A donor with mass ratio 0.25, m = 2, odd in z: bounding the mean square distance from the axis from both sides by a moment bootstrap

An electron moves at distance r from a charge 1 fixed at the origin, and at distance ρ from the z axis. Its mass is 0.25 along z and 1 across, so throughout, the z terms of ∇² and of products of gradients are divided by 0.25. E is the lowest level with angular momentum 2 about the z axis that is odd in z. In the crystal's effective atomic units
  H = −∇²/2 + V, with V = −1/r.
Take it as known from a trial state that E ≤ −0.0179445. The trial state's other means are not bounds, however. The task is to bound the mean square distance from the axis in the exact state, without a basis set.

The configurations are 0 ≤ ρ ≤ r. The lowest state is unique and has no nodes beyond those that its symmetry forces, so it is χ times a function of r and ρ, where χ = (x + iy)²z. As ∇²χ = 0, ∇²(χf) = χΔf, where Δf = ∇²f + 2∇χ·∇f/χ. Then
  |∇r|² = 4 − 3ρ²/r², |∇ρ|² = 1, ∇r·∇ρ = ρ/r, Δr = 14/r + 3ρ²/r³, Δρ = 5/ρ.
The quantity to bound is the mean of O = ρ². In the trial state, which comes from a large variational calculation, this mean is about 520 (computed).

Let ψ be the lowest state, ⟨X⟩ the mean of X with weight |ψ|², and g = ∇ ln(ψ/χ). For any function f, ⟨f(H − E)⟩ = 0, which after integrating by parts reads
  ⟨f|g|²/2 + f(V − E) − Δf/4⟩ = 0.
For any vector field Y, integrating by parts gives
  ⟨Y·g + div Y/2⟩ = 0,
where div includes the weight |χ|², so that div(h∇v) = ∇h·∇v + hΔv. Here Y and ∇f must stay bounded near the charges, have no jumps, and grow at most like a power, so that no boundary term is left. The bootstrap keeps a few of these identities, forgets that they come from a wave function, and allows any probability distribution of the configuration and of g that satisfies them. The bound is the most extreme mean of any allowed distribution. An identity that this distribution already satisfies can't improve it alone. One that it violates may not either, if other distributions tie with it. To prove a bound, add the identities with multipliers, so that f and Y become sums, and κ multiplies the virial theorem, ⟨|g|²/2 − V′/2⟩ = 0, where V′ is the derivative of V with respect to a dilation, which multiplies each term by its degree in length. Completing the square in g gives
  ⟨f(V − E) − κV′/2 − Δf/4 + div Y/2 − |Y|²/(2(f + κ))⟩ ≤ 0, provided that f ≥ 0 and f + κ ≥ 0.
As f ≥ 0, this stays true with E raised to −0.0179445. Call the function in these brackets U. Then if O + U ≥ C everywhere, ⟨O⟩ ≥ C, and if O − U ≤ C everywhere, ⟨O⟩ ≤ C. “Proved” means that this was verified rigorously for all configurations by Bernstein subdivision. Proved bounds are rounded outwards. Limits are for ε → 0⁺, and a vanishing probability can still add to a mean that is large there. The distributions are rounded, so they meet even the kept identities only to within about 3% of their terms.

Each round scans a list of 17 simple identities for single additions, taking each f with its matching Y. It also looks for groups, by adding all the identities up to some degree and, if they gain, dropping the least useful in turn. It sets aside additions that gain too little, are numerically doubtful, or would bring more than 6 new identities or 14 in all. Of the rest it keeps the one with the largest estimate of ln(old gap/new gap)/(n + 1), even if another has a better bound. Here n is the number of identities added, and the gap is to the trial state's mean of O. Any other additions shown are picked afterwards, and only if their bounds are worse and don't nearly tie. The tests on the distributions also come afterwards, and play no part in the choice.

First the lower bound. Start with (1) and (2):
  (1) f = 1: ⟨|g|²⟩/2 − ⟨1/r⟩ − E = 0.
  (2) Y = ∇r: ⟨∇r·g⟩ + 7⟨1/r⟩ + 3⟨ρ²/r³⟩/2 = 0.
These alone give nothing beyond the range of O itself (computed).

Round 1. Some of the candidate identities:
  (3) The virial theorem, from ⟨[H, G]⟩ = 0 for the generator G of dilations: ⟨|g|²⟩/2 − ⟨1/r⟩/2 = 0.
  (4) f = ρ²: ⟨ρ²|g|²⟩/2 − 3 − ⟨ρ²/r⟩ − E⟨ρ²⟩ = 0.
  (5) Y = ρ²∇r: ⟨ρ²∇r·g⟩ + 8⟨ρ²/r⟩ + 3⟨ρ⁴/r³⟩/2 = 0.
  (6) f = r: ⟨r|g|²⟩/2 − 7⟨1/r⟩/2 − 3⟨ρ²/r³⟩/4 − 1 − E⟨r⟩ = 0.
  (7) Y = r∇r: ⟨r∇r·g⟩ + 9 = 0.
  (8) f = r²: ⟨r²|g|²⟩/2 − 9 − ⟨r⟩ − E⟨r²⟩ = 0.
  (9) Y = r²∇r: ⟨r²∇r·g⟩ + 11⟨r⟩ − 3⟨ρ²/r⟩/2 = 0.
  (10) Y = ρ∇ρ: ⟨ρ∇ρ·g⟩ + 3 = 0.
Adding identities to those kept so far would give (computed):
  (3): no gain (meaning under about 1% of what is left to gain)
  (4) and (5): no gain
  (6) and (7): no gain
  (8) and (9): no gain
  (3), (6) and (10): ⟨O⟩ ≥ 350
Keep (3), (6) and (10). Leaving one of them out would give, for example (computed):
  (3) and (6) alone: no gain
  (6) and (10) alone: ⟨O⟩ ≥ 170
With f = 600 + 50r, Y = 2300∇r + 230ρ∇ρ and κ = 30000, ⟨O⟩ ≥ 348 is proved.
The allowed distribution with the smallest ⟨O⟩ is about this one (computed), which no wave function has:
  probability 0.78 at r = 21.3, ρ = 0 (along the axis), with g = −0.0726∇r
  probability 0.22 at r = 40, ρ = 40 (perpendicular to the axis), with g = −0.071∇r − 0.282∇ρ

Round 2. Some of the candidate identities, tested on this distribution with E = −0.0179445:
  (7) as above.
    Here the left side is −7.93 + 9.00 ≈ 1.07.
  (11) f = r³: ⟨r³|g|²⟩/2 − 33⟨r⟩/2 + 9⟨ρ²/r⟩/4 − ⟨r²⟩ − E⟨r³⟩ = 0.
    Here the left side is 957 − 419 + 20 − 706 + 388 ≈ 240.
  (12) Y = r³∇r: ⟨r³∇r·g⟩ + 13⟨r²⟩ − 3⟨ρ²⟩ = 0.
    Here the left side is −7160 + 9180 − 1060 ≈ 960.
Adding identities to those kept so far would give (computed):
  (7): ⟨O⟩ ≥ 394
  (11) and (12): ⟨O⟩ ≥ 371
Keep (7). With f = 1060r, Y = (3400 + 100r)∇r + 373ρ∇ρ and κ = 40000, ⟨O⟩ ≥ 390 is proved.
One more round was tried, but did not end in a better proved bound.

Now the upper bound. Start with (1) and (2).
No bound is found with these alone, so the search first adds (8) and (9).
With f = 3000 + 84.5r² and Y = (900 + 8r²)∇r, ⟨O⟩ ≤ 790 is proved.
The allowed distribution with the largest ⟨O⟩ is about this one (computed), which no wave function has:
  probability 0.58 at r = 37, ρ = 37 (perpendicular to the axis), with g = −0.0999∇r
  probability 0.42 at r = 30, ρ = 0 (along the axis), with g = −0.102∇r
  probability 280ε² at r = 1/ε, ρ = 0 (far away, along the axis), with g = −0.0947∇r

Round 1. Some of the candidate identities, tested on this distribution with E = −0.0179445:
  (3) as above.
    Here the left side is 0.0116 − 0.0148 ≈ −0.0032.
  (13) Y = rρ∇ρ: ⟨rρ∇ρ·g⟩ + 3⟨r⟩ + ⟨ρ²/r⟩/2 = 0.
    Here the left side is −79 + 102 + 11 ≈ 34.
  (6) as above.
    Here the left side is 0.37 − 0.10 − 0.01 − 1.00 + 0.61 ≈ −0.13.
  (7) as above.
    Here the left side is −7.28 + 9.00 ≈ 1.72.
  (10) as above.
    Here the left side is −2.14 + 3.00 ≈ 0.86.
  (5) as above.
    Here the left side is −79 + 172 + 32 ≈ 125.
Adding identities to those kept so far would give (computed):
  (3): ⟨O⟩ ≤ 774
  (13): ⟨O⟩ ≤ 739
  (6), (7) and (10): ⟨O⟩ ≤ 646
  (5): ⟨O⟩ ≤ 769
Keep (6), (7) and (10). Leaving one of them out would give, for example (computed):
  (6) and (7) alone: ⟨O⟩ ≤ 760
  (6) and (10) alone: ⟨O⟩ ≤ 699
  (7) and (10) alone: ⟨O⟩ ≤ 695
With f = 40 + 2440r + 85r² and Y = (1480 + 240r + 8r²)∇r + 310ρ∇ρ, ⟨O⟩ ≤ 650 is proved.
The allowed distribution with the largest ⟨O⟩ is about this one (computed), which no wave function has:
  probability 0.583 at r = 34.8, ρ = 33.3 (at 73° to the axis), with g = −0.104∇r − 0.0549∇ρ
  probability 0.39 at r = 31.5, ρ = 0 (along the axis), with g = −0.105∇r
  probability 0.027 at r = 2.3, ρ = 0 (along the axis), with g = −0.34∇r
  probability 99ε² at r = 1/ε, ρ = 0 (far away, along the axis), with g = −0.0941∇r

Round 2. Some of the candidate identities, tested on this distribution with E = −0.0179445:
  (4) as above.
    Here the left side is 8.9 − 3.0 − 18.6 + 11.6 ≈ −1.1.
  (5) as above.
    Here the left side is −118 + 149 + 26 ≈ 57.
  (13) as above.
    Here the left side is −104 + 98 + 9 ≈ 3.
  (3) as above.
    Here the left side is 0.0229 − 0.0204 ≈ 0.0025.
Adding identities to those kept so far would give (computed):
  (4), (5) and (13): ⟨O⟩ ≤ 589
  (3): no gain
  (5): no gain
Keep (4), (5) and (13). Leaving one of them out would give, for example (computed):
  (4) and (13) alone: ⟨O⟩ ≤ 631
  (4) and (5) alone: ⟨O⟩ ≤ 629
With f = 400 + 640r + 79.5r² + 100ρ² and Y = (400 + 170r + 7.5r² + 4ρ²)∇r + (13rρ − 20ρ)∇ρ, ⟨O⟩ ≤ 591 is proved.
The allowed distribution with the largest ⟨O⟩ is about this one (computed), which no wave function has:
  probability 0.777 at r = 31.8, ρ = 25.5 (at 53° to the axis), with g = −0.0962∇r − 0.0604∇ρ
  probability 0.12 at r = 8.7, ρ = 0 (along the axis), with g = −0.204∇r
  probability 0.097 at r = 59, ρ = 29 (at 29° to the axis), with g = −0.1∇r − 0.0543∇ρ
  probability 0.006 at r = 1.4, ρ = 0 (along the axis), with g = −0.45∇r

Round 3. Some of the candidate identities, tested on this distribution with E = −0.0179445:
  (11) as above.
    Here the left side is 820 − 520 + 40 − 1130 + 810 ≈ 20.
  (12) as above.
    Here the left side is −13300 + 14700 − 1800 ≈ −400.
  (14) f = rρ²: ⟨rρ²|g|²⟩/2 − 3⟨r⟩ − 9⟨ρ²/r⟩/2 − 3⟨ρ⁴/r³⟩/4 − ⟨ρ²⟩ − E⟨rρ²⟩ = 0.
    Here the left side is 357 − 94 − 78 − 8 − 587 + 375 ≈ −35.
  (15) Y = rρ²∇r: ⟨rρ²∇r·g⟩ + 10⟨ρ²⟩ = 0.
    Here the left side is −5680 + 5870 ≈ 190.
  (3) as above.
    Here the left side is 0.0269 − 0.0221 ≈ 0.0048.
  (16) Y = ρ³∇ρ: ⟨ρ³∇ρ·g⟩ + 4⟨ρ²⟩ = 0.
    Here the left side is −2020 + 2350 ≈ 330.
Adding identities to those kept so far would give (computed):
  (11) and (12): no gain
  (3): ⟨O⟩ ≤ 586
  (14), (15) and (16): ⟨O⟩ ≤ 528
Keep (14), (15) and (16). Leaving one of them out would give, for example (computed):
  (14) and (15) alone: no gain
  (14) and (16) alone: no gain
With f = 20 + 160r + 0.8r² + 11ρ² + 5.88rρ² and Y = (184 + 10r + 0.06r² + ρ² + 0.55rρ²)∇r + (−134ρ + 5.6rρ + 0.5639ρ³)∇ρ, ⟨O⟩ ≤ 528.2 is proved.
One more round was tried, but did not end in a better proved bound.

Together, 390 ≤ ⟨O⟩ ≤ 528.2.